Lowest level of an octomino with repulsive, free and hard walls

· · A B C
· D E · ·
F G H · ·

In the union of these 8 unit squares, a particle has the energy ∫|∇ψ|² + ∮αψ², so that ∂ψ/∂n + αψ = 0 on the boundary. Here α = ∞ (hard, ψ = 0) along the bottom of BC; α = 0 (free, or Neumann) along the top of F, the left of D and the right of C; and α = 2 on every other wall. Bound the lowest eigenvalue λ, in the continuum. Where is the coarse lower bound's slack?

Bounds are rounded outwards (lower ones down, upper ones up). Gaps come from the printed bounds.

Along a straight run of squares, the energy per unit probability is at least the lowest level of an interval with the same length and end coefficients.

direction | runs | length | α at the ends | level ≥
along x | ABC | 3 | 0, 2 | 0.202
along x | DE | 2 | 0, 2 | 0.399
along x | FGH | 3 | 2, 2 | 0.631
along y | AEH | 3 | 2, 2 | 0.631
along y | B, C | 1 | 2, ∞ | 5.239
along y | DG | 2 | 2, 2 | 1.159
along y | F | 1 | 0, 2 | 1.159

No square's two runs are cheaper than A's, so slicing gives λ ≥ 0.833.

From above, try a piecewise bilinear ψ with these corner values:

 ·  ·  0  1  0  0
 · 11  7  0  0  0
 8 20 18  7  ·  ·
 4  9  9  3  ·  ·

Summed over A to H, ∫|∇ψ|² = (172 + 4 + 0 + 658 + 988 + 820 + 610 + 712)/6 = 1982/3 and ∫ψ² = (214 + 4 + 0 + 7384 + 2794 + 4180 + 7360 + 3430)/36 = 12683/18. The integral of ψ² is 1031/3 where α = 2. So λ ≤ 24264/12683 ≤ 1.914.

Hersch's method gives each shared edge its own number p, and adds p∫ψ² over that edge to the energy on one side and −p∫ψ² on the other, which changes nothing in total. Each square then separates into intervals with these Robin coefficients at their ends (α at walls), and λ is at least the lowest square's level. The table gives each interval's two coefficients and its ground state, with rounded constants and coordinates measured within the square, and adds up the exact levels, each rounded down.

square | x ends: ground state | y ends: ground state | level ≥
A | (2, 1.89): cos(1.70x − 0.87) | (−1.19, 2): sinh(1.12(1−y) + 0.63) | 2.899 − 1.257 = 1.642
B | (−1.89, 1.81): cosh(1.89(1−x) + 1.9) | (∞, 2): sin(2.29y) | −3.580 + 5.239 = 1.659
C | (−1.81, 0): cosh(1.89(1−x)) | (∞, 2): sin(2.29y) | −3.587 + 5.239 = 1.652
D | (0, 0.27): cos(0.497x) | (0.17, 2): sin(1.18(1−y) + 0.53) | 0.247 + 1.393 = 1.640
E | (−0.27, 2): sin(0.860(1−x) + 0.41) | (0.06, 1.19): cos(0.956y − 0.063) | 0.740 + 0.914 = 1.654
F | (2, −0.42): sin(0.692x + 0.33) | (2, 0): cos(1.08(1−y)) | 0.479 + 1.159 = 1.638
G | (0.42, 0.37): cos(0.860x − 0.45) | (2, −0.17): sin(0.950y + 0.44) | 0.740 + 0.902 = 1.642
H | (−0.37, 2): sin(0.754(1−x) + 0.36) | (2, −0.06): sin(1.04y + 0.48) | 0.568 + 1.071 = 1.639

Hence λ ≥ 1.638, set by F. Subdividing tightens this. Each row below uses the optimal p on its grid for the lower bound, and Rayleigh–Ritz with piecewise biquadratic functions for the upper one. Graded parts grow as 1:3:5:… from both ends.

parts per side | numbers p | functions | lower | upper | gap/upper | time
1 | 8 | 44 | 1.643 | 1.698 | 3.2% | 8 ms
2 equal | 48 | 152 | 1.655 | 1.689 | 2.0% | 20 ms
4 graded | 224 | 560 | 1.667 | 1.681 | 0.83% | 40 ms
8 graded | 960 | 2144 | 1.6725 | 1.6784 | 0.35% | 0.1 s
16 graded | 3968 | 8384 | 1.6749 | 1.6774 | 0.15% | 0.5 s

With undivided squares, the best p makes all 8 levels equal, and their Lagrange multipliers act as probabilities. On the best trial state the 8 inequalities have a total slack of 1.6774 − 1.643 ≈ 0.034. The shares, uncertified, are:

square | multiplier | trial probability | slack
D | 30.7% | 30.4% | 4.4%
G | 25.6% | 26.6% | 4.4%
E | 15.3% | 14.3% | 29.4%
F | 12.2% | 13.5% | 1.3%
H | 13.0% | 13.1% | <0.1%
A | 2.8% | 2.0% | 47.7%
B | 0.4% | 0.1% | 12.8%
C | <0.1% | <0.1% | <0.1%